Free energy of the Ashkin–Teller model on the kagome lattice

The infinite kagome lattice has sites A, B and C in each cell (x,y). The bonds are A–B, A–B(−1,0), A–C, A–C(0,−1), B–C, B–C(1,−1) and their translates, where a bare letter means cell 0. Each site has an arrow at 0, 1, 2 or 3 right angles. δᵢⱼ is 1 for parallel arrows, oᵢⱼ is 1 for opposite ones, and both are otherwise 0. The Boltzmann weight has a factor 2^(−oᵢⱼ + δᵢⱼ) for each bond. Z sums these weights on a box of N sites with free boundaries. Bound p = lim (ln Z)/N, which is −βf per site.

Bounds are rounded outwards (lower ones down, upper ones up). Gaps and percentages come from the printed numbers.

Give the states 0, 1, 2, 3 independent probabilities (1/94, 4/47, 77/94, 4/47) on every site. By Gibbs–Bogoliubov, p is at least any state's entropy plus its mean log weight, here 0.63112 + 1.37121 ln 2 + (3/47) ln(1/2), so p ≥ 1.5373.

Order the sites by y, then x, then letter, and write the weight as a product of one factor W per site, which depends on that site and on a few earlier ones, its shield. Summing over the last site turns its W into a number R(shield), and so on backwards, so each site multiplies Z by between min R and max R. Moving a positive factor from some sites in one W to their translates in another leaves p unchanged, and can make R more even. Each site is numbered 0, and its shield 1, 2, … is the first k of its list.
A: B(−1,0), C(0,−1), C(1,−1), C(−1,0), C(2,−1), C(−2,0)
B: A, C(1,−1), C(2,−1), C(−1,0), C(3,−1), C(−2,0)
C: B, A, C(−1,0), C(2,−1), C(−2,0), C(1,−1)
Shield states are listed up to rotations and reflections of all the spins together.

With nothing moved, only the sites that interact with site 0 matter.
A: W = 2^(−o₀₁ − o₀₂ + δ₀₁ + δ₀₂), so R(00) = 4 + 2 + 1/4 = 25/4, R(01) = 2×2 + 2×1/2 = 5, R(02) = 4.
B: W = 2^(−o₀₁ − o₀₂ + δ₀₁ + δ₀₂), so R(00) = 4 + 2 + 1/4 = 25/4, R(01) = 2×2 + 2×1/2 = 5, R(02) = 4.
C: W = 2^(−o₀₁ − o₀₂ + δ₀₁ + δ₀₂), so R(00) = 4 + 2 + 1/4 = 25/4, R(01) = 2×2 + 2×1/2 = 5, R(02) = 4.
Hence 4 × 4 × 4 ≤ e^(3p) ≤ 25/4 × 25/4 × 25/4, and 1.386 ≤ p ≤ 1.833.

At k = 2, move factors from 1,2 of A to 0,2 of B and 1,2 of C to 0,1 of B.
A: W = 2^(−o₀₁ − o₀₂ + δ₀₁ + δ₀₂) · (4/5)^(−o₁₂ + δ₁₂), and R = 16/5 + 2×4/5 + 1/5 = 5 always.
B: W = 2^(−o₀₁ − o₀₂ + δ₀₁ + δ₀₂) · (5/4)^(−o₀₁ − o₀₂ + δ₀₁ + δ₀₂), so R(00) = 25/4 + 2 + 4/25 = 841/100, R(01) = 2×5/2 + 2×2/5 = 29/5, R(02) = 4.
C: W = 2^(−o₀₁ − o₀₂ + δ₀₁ + δ₀₂) · (4/5)^(−o₁₂ + δ₁₂), and R = 16/5 + 2×4/5 + 1/5 = 5 always.
Hence 5 × 4 × 5 ≤ e^(3p) ≤ 5 × 841/100 × 5, and 1.535 ≤ p ≤ 1.783.

At k = 3, move factors from 1,2 of A to 0,2 of B; 2,3 of A to 3,0 of C; 1,2 of B to 0,3 of A and 1,2 of C to 0,1 of B.
A: W = 2^(−o₀₁ − o₀₂ + δ₀₁ + δ₀₂) · (8/9)^δ₁₂ · (9/11)^δ₂₃ · (7/5)^δ₀₃ · (11/8)^o₁₂ · (7/10)^o₀₃, so R(000) = 224/55 + 2×8/11 + 7/55 = 311/55, R(001) = 254/45, R(002) = 112/45 + 2×8/9 + 14/45 = 206/45, R(010) = 113/20, R(011) = 1017/220, R(012) = R(013) = 23/5, R(020) = R(021) = 451/80, R(022) = 369/80.
B: W = 2^(−o₀₁ − o₀₂ + δ₀₁ + δ₀₂) · (9/8)^δ₀₂ · (5/7)^δ₁₂ · (11/9)^δ₀₁ · (8/11)^o₀₂ · (10/7)^o₁₂ · (5/6)^o₀₁, so R(000) = R(001) = R(002) = 55/14 + 2×5/7 + 25/231 = 2525/462, R(020) = R(021) = R(022) = 80/63 + 2×10/7 + 75/56 = 2755/504, and otherwise R = 542/99.
C: W = 2^(−o₀₁ − o₀₂ + δ₀₁ + δ₀₂) · (11/9)^(δ₀₃ − δ₁₂) · (6/5)^o₁₂, so R(000) = 4 + 2×9/11 + 9/44 = 257/44, R(001) = 36/11 + 1 + 9/44 + 9/11 = 233/44, R(002) = 36/11 + 2×9/11 + 1/4 = 227/44, R(010) = R(011) = 22/9 + 2 + 2×1/2 = 49/9, R(012) = R(013) = 2×2 + 11/18 + 1/2 = 46/9, R(020) = R(021) = R(022) = 22/15 + 3×6/5 = 76/15.
Hence 206/45 × 2525/462 × 76/15 ≤ e^(3p) ≤ 311/55 × 542/99 × 257/44, and 1.614 ≤ p ≤ 1.733.

Next, arbitrary moved factors are optimized for each side separately, the lower one by a local search. The upper bound is then the Markov entropy decomposition, which replaces the entropy per site by that of a site given its shield. Gaps are relative to Δ = p − 1.3863, the gain over uniformly random states, which is 0.289 at the midpoint of the best bounds.
k | shield states | p ≥ | p ≤ | gap/Δ | time
2 | 9 | 1.613 | 1.783 | 59% | 0.1 s
3 | 30 | 1.643 | 1.706 | 22% | 0.2 s
4 | 108 | 1.657 | 1.695 | 13% | 0.4 s
5 | 408 | 1.667 | 1.685 | 6.2% | 2 s
6 | 1,584 | 1.6699 | 1.6797 | 3.4% | 4 s

Adding C(1,−1) for A, C(2,−1) for B and C(−1,0) for C at k = 3 divides the gap by 2.7, while adding C(−1,0) for A, C(−1,0) for B and C(2,−1) for C at k = 4 removes 40% of it. The Bethe approximation, 1.6219, lies 17% of Δ below the best lower bound. At k = 5, the upper bound is 1.833 with nothing moved, no better with one-site factors and 1.685 with pairs, as with all factors.

The local distribution that attains the k = 6 upper bound has, uncertified, ⟨δᵢⱼ⟩ = 0.543 and ⟨oᵢⱼ⟩ = 0.069, against 0.686 and 0.032 in the product state. With the weight (1/2)^(oᵢⱼ) changed to w^(oᵢⱼ), the bounds on p are these.
w | product state ≥ | k = 5 ≥ | k = 5 ≤
1/5 | 1.510 | 1.573 | 1.624
1/3 | 1.521 | 1.613 | 1.647
2/5 | 1.526 | 1.634 | 1.661
1/2 | 1.537 | 1.667 | 1.685
3/5 | 1.551 | 1.701 | 1.713
2/3 | 1.564 | 1.7251 | 1.7334
4/5 | 1.621 | 1.7734 | 1.7778